The ground-state spin of Fe₆ as a sulfide-bridged octahedron

Sites 1, 3, 5 are Fe³⁺ (s = 5/2); sites 2, 4, 6 are Fe²⁺ (s = 2). H = Σ J Sᵢ·Sⱼ over 12 bonds (model values, cm⁻¹):
J = 250 on 1–3, 1–5, 3–5
J = 150 on 1–2, 1–6, 2–3, 3–4, 4–5, 5–6
J = 50 on 2–4, 2–6, 4–6
Without diagonalizing, which total spin from 1/2 to 27/2 has the least energy E(S)? M is the total Sᶻ.

Bounds are rounded outwards (lower ones down, upper ones up). Differences and the percentage come from the printed bounds.

Lieb–Mattis fails on the loop 1–2–3–1, with its 3 antiferromagnetic bonds. A best collinear state turns 2, 5 down and frustrates 1–3, 1–6, 3–4, 4–6, for an energy −9787.5 + 2×3262.5 = −3262.5 and |M| = 9/2. Others tie with it at |M| = 1/2.

S(A) sums the spins on the sites A, and a ⊗ b → c gives the sizes of two spins and of their sum. In a coupled state Sᵢ acts as gᵢS(A) (projection theorem), with g = 1 at first. Joining A to B adds the energy K times the product S(A)·S(B), where K = Σ J gᵢgⱼ over the bonds between them:
  Align S(1,4) to 9/2: g = 4/9 for s = 2 and 5/9 for s = 5/2.
  Align S(2,5) to 9/2: g = 4/9 for s = 2 and 5/9 for s = 5/2.
  Align S(3,6) to 9/2: g = 4/9 for s = 2 and 5/9 for s = 5/2.
  S(2,5) with S(3,6), 9/2 ⊗ 9/2 → 5: product (30 − 24.75 − 24.75)/2 = −9.75, K = 2×150×(4/9)×(5/9) + 50×(4/9)×(4/9) + 250×(5/9)×(5/9) = 1450/9, energy −9425/6; g scales by 1/2 and 1/2.
  S(1,4) with S(2,3,5,6), 9/2 ⊗ 5 → 1/2: product (0.75 − 24.75 − 30)/2 = −27, K = 2×150×(2/9)×(5/9) + 2×250×(5/18)×(5/9) + 2×50×(2/9)×(4/9) + 2×150×(5/18)×(4/9) = 1450/9, energy −4350.
So min E ≤ −9425/6 − 4350 = −35525/6, with S = 1/2. A matrix-product state certifies E(1/2) ≤ −5934.4. Any sector with a lower bound above that is out.

Split H − 525M into solvable pieces, whose minima add up to a lower bound. M′ is a piece's own M:
  50 S(1,2,3)² − 175M′ is least at spin 1: 50×2 − 175×1 = −75; likewise S(1,5,6)² and S(3,4,5)²
  25 S(1,2,6)² − 175M′ is least at spin 5/2: 25×8.75 − 175×(5/2) = −218.75; likewise S(2,3,4)² and S(4,5,6)²
  75 S(1,3,5)² is least at spin 1/2: 75×0.75 = 56.25
Bonds in several pieces get their full J: 100 + 50 = 150 on 1–2; 150 + 100 = 250 on 1–3 (and bonds equivalent by symmetry). The pieces' fields total 3×175 = 525 on every site. Subtract the squares' s(s+1) terms, 7050. The sum is −3×75 − 3×218.75 + 56.25 − 7050 = −7875, so at M = S, E(S) ≥ −7875 + 525S. That reaches −5934.4 at S ≈ 3.70, and excludes S ≥ 9/2.

A moment bound minimizes ⟨H⟩ requiring only ⟨O†O⟩ ≥ 0 for spin polynomials O of a given degree (at degree 3, scalars and vectors on connected sites), and that S² acts as S(S+1) in the moments used. Optimality adds two facts about a sector's lowest state: ⟨[H, Sᵢ·Sⱼ×Sₖ]⟩ = 0, and ⟨[O, [H, O]]⟩ ≥ 0 for O = Σ c Sᵢ·Sⱼ. Certified bounds on E(S) (costs are for S = 1/2), with a dash where one wasn't run:
S | multiplets | degree 1 (4 moments, <0.1 s) ≥ | degree 2 (30, <0.1 s) ≥ | + optimality (30, 0.1 s) ≥ | + degree 3 (154, 1 s) ≥ | trial ≤
1/2 | 160 | −6950.6 | −5938.9 | −5937.3 | −5937.3 | −5934.4
3/2 | 293 | −6784.3 | −5792.5 | −5790.8 | −5775.2 | −5768.0
5/2 | 381 | −6502.4 | −5534.7 | – | – | –
7/2 | 416 | −6097.6 | −5159.4 | – | – | –
At S = 1/2 the degree 3 minimization didn't converge, so the previous column's bound is repeated.
The spins not listed are already excluded.

Degree 1 removes none; degree 2 removes S = 3/2, 5/2 and 7/2. E(1/2) is enclosed to 2.9 cm⁻¹ (0.049% of 5934.4). So the ground state has S = 1/2. The lowest level of another spin lies between −5775.2 + 5934.4 = 159.2 and −5768 + 5937.3 = 169.3 cm⁻¹ higher.

Uncertified, symmetrized ⟨Sᵢ·Sⱼ⟩ at S = 1/2 in the last relaxation (trial state in brackets), for one bond of each symmetry class: −3.02 (−3.02) on 1–2, −3.82 (−3.82) on 1–3, −2.36 (−2.36) on 2–4.